O(3) quantum rotors on the square lattice

Each site of the infinite square lattice has a unit vector n with 3 components, whose squared angular momentum L² has levels l(l + 1). A site has 4 neighbours.
H = ½ Σ L_i² − (3/2) Σ_⟨ij⟩ n_i·n_j.
Bound the ground-state energy per site, e.

Bounds are rounded outwards (lower ones down, upper ones up). Gaps come from the printed bounds.

Write the coupling as −3n·γn, where the matrix γ has 1/4 on bonds. Then −1 ≤ γ ≤ 1, and dropping L² gives e ≥ −3. Next give each bond the share |γ_ij| of its ends' kinetic energy. Its ground state is rotation invariant, and there it is |γ_ij| times the pendulum L² − 6 cos θ, with cos θ = n_i·n_j, which is tridiagonal on the zonal harmonics C_l, since cos θ C_l = ((l + 1)C_(l+1) + l C_(l−1))/(2l + 1). Its off-diagonal entries are negative, so putting any positive numbers in place of the C_l bounds it by the least ratio of a row's value to its C_l. Successive ratios C_l/C_(l−1) = 0.51, 0.285, 0.177, 0.136, 1, 1, … give at least −3.062. The shares add up to ½ per site, so e ≥ −1.531.

Completing a square gives L_i² ≥ div F_i − F_i² for any tangent field F_i. For a matrix B = b(γ), let F_i be the part of (Bn)_i tangent to the sphere, and s = n_i·(Bn)_i. Then L_i² ≥ 2(B_ii − s) + s² − (Bn)_i², and s² − 2s ≥ −1. What is left of H is a quadratic form in unit vectors, which its extreme eigenvalue bounds, so
e ≥ tr b − 1/2 − ½ max(b² + 6γ),
with the trace taken per site and the maximum over −1 ≤ γ ≤ 1. Closed walks give tr γ² = 4/4² = 1/4, tr γ⁴ = 36/4⁴ and tr γ⁶ = 400/4⁶, while tr γ = tr γ³ = tr γ⁵ = 0.
b = 2.04 − 1.47γ has tr b = 2.04 and b² + 6γ = 4.1616 + 0.0024γ + 2.1609γ² ≤ 6.325, so e ≥ −1.623.
b = 2.43 − 1.46γ − 0.71γ² has tr b = 2.2525 and b² + 6γ = 5.9049 − 1.0956γ − 1.319γ² + 2.0732γ³ + 0.5041γ⁴ ≤ 6.068, so e ≥ −1.282.
b = 2.46 − 1.22γ − 0.62γ² − 0.41γ³ has tr b = 2.305 and b² + 6γ = 6.0516 − 0.0024γ − 1.562γ² − 0.5044γ³ + 1.3848γ⁴ + 0.5084γ⁵ + 0.1681γ⁶ ≤ 6.052, so e ≥ −1.221.
The spherical model's b = √(6 − 6γ) has tr b ≥ 2.3467 by Gauss quadrature, so e ≥ −1.154, which is the spin-wave energy less 1/2.

From above, independent rotors with |ψ|² = exp(κ cos θ) have ⟨cos θ⟩ = m(κ) = coth κ − 1/κ and energy ¼κm − 3m². At κ = 4.3, m = 0.7678 and e ≤ −0.943. If |ψ|² is the distribution of the directions of correlated Gaussian vectors, the bound is only −0.680.

The table collects the lower bounds, by the degree of b. Gaps to −0.943 are relative to the best trial state's |e|, 0.943.
method | e ≥ | gap | seconds
single bonds | −1.531 | 62% | –
degree 1 | −1.623 | 72% | 0.006
degree 2 | −1.282 | 36% | 0.02
degree 3 | −1.221 | 29% | 0.007
degree 5 | −1.177 | 25% | 0.01
degree 8 | −1.161 | 23% | 0.05
square root | −1.154 | 22% | 0.07
So −1.154 ≤ e ≤ −0.943. Second-order perturbation theory gives −(2 × 9/4)/6 ≈ −0.750, above a trial state. Spin waves give −3 + 2.347 ≈ −0.65, above a trial state.
The structure factor S(k) averages to n² = 1 over the zone. For k ≠ 0, reflection positivity caps each component's susceptibility at 1/ε, with ε = 6(1 − γ(k)), and its double commutator with H is 2/3. So S(k) ≤ ½√(6/ε), whose average is at most ½√6 × 0.525. The rest, at least 0.35, must sit at k = 0, which proves long-range order.

With N components, the coupling scaled as N(N − 1), and the better lower bound's gap relative to the size of the upper bound:
N | factor | e ≥ (bonds) | e ≥ (square root) | e ≤ | state | gap
2 | 1/3 | −0.536 | −0.448 | −0.352 | product | 27%
5 | 10/3 | −4.93 | −3.44 | −2.86 | product | 20%
9 | 12 | −17.32 | −11.49 | −9.72 | Gaussian | 18%
16 | 40 | −57.00 | −36.81 | −33.55 | Gaussian | 9.7%
32 | 496/3 | −233.80 | −148.41 | −141.72 | Gaussian | 4.7%